A ground-state bootstrap for a spin-½ chain with XXZ and X terms

Each site n ∈ ℤ has a spin ½, with Pauli matrices Xₙ, Yₙ, Zₙ, and

H = Σₙ [−XₙXₙ₊₁Zₙ₊₂ + Xₙ].

Without a trial state, bound ⟨Zₙ⟩ and the energy per site, e, in every translation-invariant ground state.

Bounds are rounded outwards (lower ones down, upper ones up). Widths and percentages come from the printed bounds.

A ground state is stationary and no local operator A can lower its energy, so ⟨[H, A]⟩ = 0 and ⟨A†[H, A]⟩ ≥ 0. Here

[H, Xₙ] = 2i(−Xₙ₋₂Xₙ₋₁Yₙ),
[H, Yₙ] = 2i(Zₙ + Xₙ₋₂Xₙ₋₁Xₙ − Xₙ₋₁ZₙZₙ₊₁ − ZₙXₙ₊₁Zₙ₊₂),
[H, Zₙ] = 2i(−Yₙ + Xₙ₋₁YₙZₙ₊₁ + YₙXₙ₊₁Zₙ₊₂).

A semidefinite program over locally translation-invariant density matrices on four spins gives only ⟨Zₙ⟩ ≥ −1. Each line adds one equation, or the real part of one inequality, rescaled and with its strings translated to the origin. It was picked for its gain and brevity, from up to 12 violated ones tried at that step. Its value at the previous optimum and the program's new bound follow.
- A = Y₁X₂ + iY₁Y₂ − 2iZ₁X₂: ⟨7X₁ − 4Z₁ − 6X₁Z₂ − 8X₁X₂Z₃ + 2X₁X₂Z₃Z₄⟩ ≤ −4 (was 4.00), and now ⟨Zₙ⟩ ≥ −0.682.
- A = Y₁X₂: ⟨Z₁X₂ − Z₁Z₃ + X₁X₂X₃X₄⟩ = 0 (was −0.21), and now ⟨Zₙ⟩ ≥ −0.667.
- A = Y₁Z₂: ⟨X₁Z₂ + Y₁Y₂ − Z₁Z₂ − X₁X₂X₃Z₄ − Y₁Y₂X₃Z₄⟩ = 0 (was 0.17), and now ⟨Zₙ⟩ ≥ −0.655.
- A = 2Y₁X₂ − 2iZ₁X₂ + Z₁Y₂: ⟨10X₁ − 4Z₁ − 12X₁Z₂ − 13X₁X₂Z₃⟩ ≤ −8 (was −7.42), and now ⟨Zₙ⟩ ≥ −0.627.

Starting afresh from ⟨Zₙ⟩ ≤ 1:
- A = Y₁ + iY₁Y₂ + 2iZ₁X₂: ⟨3X₁ + 9Z₁ − X₁X₂X₃ − 9X₁X₂Z₃ + X₁Z₂Z₃ − Z₁X₂Z₃⟩ ≤ 0 (was 9.00), and now ⟨Zₙ⟩ ≤ 0.683.
- A = Y₁: ⟨Z₁ + X₁X₂X₃ − X₁Z₂Z₃ − Z₁X₂Z₃⟩ = 0 (was 1.11), and now ⟨Zₙ⟩ ≤ 0.545.
- A = Z₂ − 2Y₁Y₂ + 2iZ₁Y₂: ⟨17X₁ + 4Z₁ + 8X₁X₂ + 2Z₁X₂ + 2Z₁Z₃ − 14X₁X₂Z₃ − 4Z₁X₃Z₄ + 2X₁X₂X₃X₄ − 8X₁X₂X₃Z₄⟩ ≤ −8 (was −3.76), and now ⟨Zₙ⟩ ≤ 0.462.
- A = Z₁Y₂X₄: ⟨Y₁Y₂X₄ − Z₁Z₂X₄⟩ = 0 (was 0.20), and now ⟨Zₙ⟩ ≤ 0.459.

Starting afresh from e ≤ 1.339:
- A = Y₁Z₂ + 2Z₁Y₂ − 2iZ₁Z₂: ⟨26X₁ + 12X₁X₂ − 8X₁Z₂ − 4X₁Z₃ − 15X₁X₂Z₃ − 4X₁X₃Z₄ − 4X₁X₂X₃Z₄⟩ ≤ −12 (was 45.64), and now e ≤ 0.001.
- A = Z₁ − 2iY₁X₂ − 2Z₁X₂: ⟨5X₁ + 4Z₁ − 4X₁X₂ − 8X₁Z₂ + 4X₁Z₃ − 14X₁X₂Z₃⟩ ≤ −8 (was 4.00), and now e ≤ −0.274.
- A = Z₁ + iY₁Z₂ + 2Z₁Z₂: ⟨9X₁ + 2Z₁ + 4X₁Z₂ − 4X₁Z₃ − 13X₁X₂Z₃ − 4X₁X₂X₃Z₄⟩ ≤ −4 (was 0.13), and now e ≤ −0.322.

The state may be averaged over complex conjugation and over the Pauli strings that commute with H, which settles many equations. With the remaining ones that fit the window (for single strings A within it), and the inequalities of all A on k adjacent spins, the bounds are as follows. Widths are those of e, relative to the estimate |e| ≈ 1.29554 from the trial state below.

spins | k | equations | ⟨Zₙ⟩ | e | width / |e| | time
3 | 1 | 1 | −0.917 to 0.854 | −1.415 to 0.305 | 133% | 0.08 s
4 | 2 | 8 | −0.266 to 0.425 | −1.339 to −0.794 | 42% | 0.2 s
5 | 3 | 36 | 0.374 to 0.418 | −1.2967 to −1.258 | 3.0% | 2 s
6 | 3 | 153 | 0.400 to 0.4173 | −1.2966 to −1.274 | 1.7% | 42 s

A matrix-product state of bond dimension 32 has ⟨Zₙ⟩ = 0.4167 and proves e ≤ −1.29554. On five spins:

conditions | ⟨Zₙ⟩
equations only | −0.725 to 0.725
equations, k = 1 | −0.719 to 0.586
equations, k = 2 | −0.119 to 0.419
equations, k = 3 | 0.374 to 0.418
e ≤ −1.29554 only | 0.367 to 0.464
equations, k = 3, e ≤ −1.29554 | 0.4119 to 0.4178

The interval from commutators, of width 0.044, is 2.2 times narrower than the one from the trial energy, of width 0.097. On five spins positivity alone gives e ≥ −1.3008, and commutators raise that to −1.2967, closing about 78% of its gap to −1.29554. Without a trial state, the best bounds are 0.400 ≤ ⟨Zₙ⟩ ≤ 0.4173 and −1.2966 ≤ e ≤ −1.274. They come from the first table's row for six spins. The programs' certificates are not printed.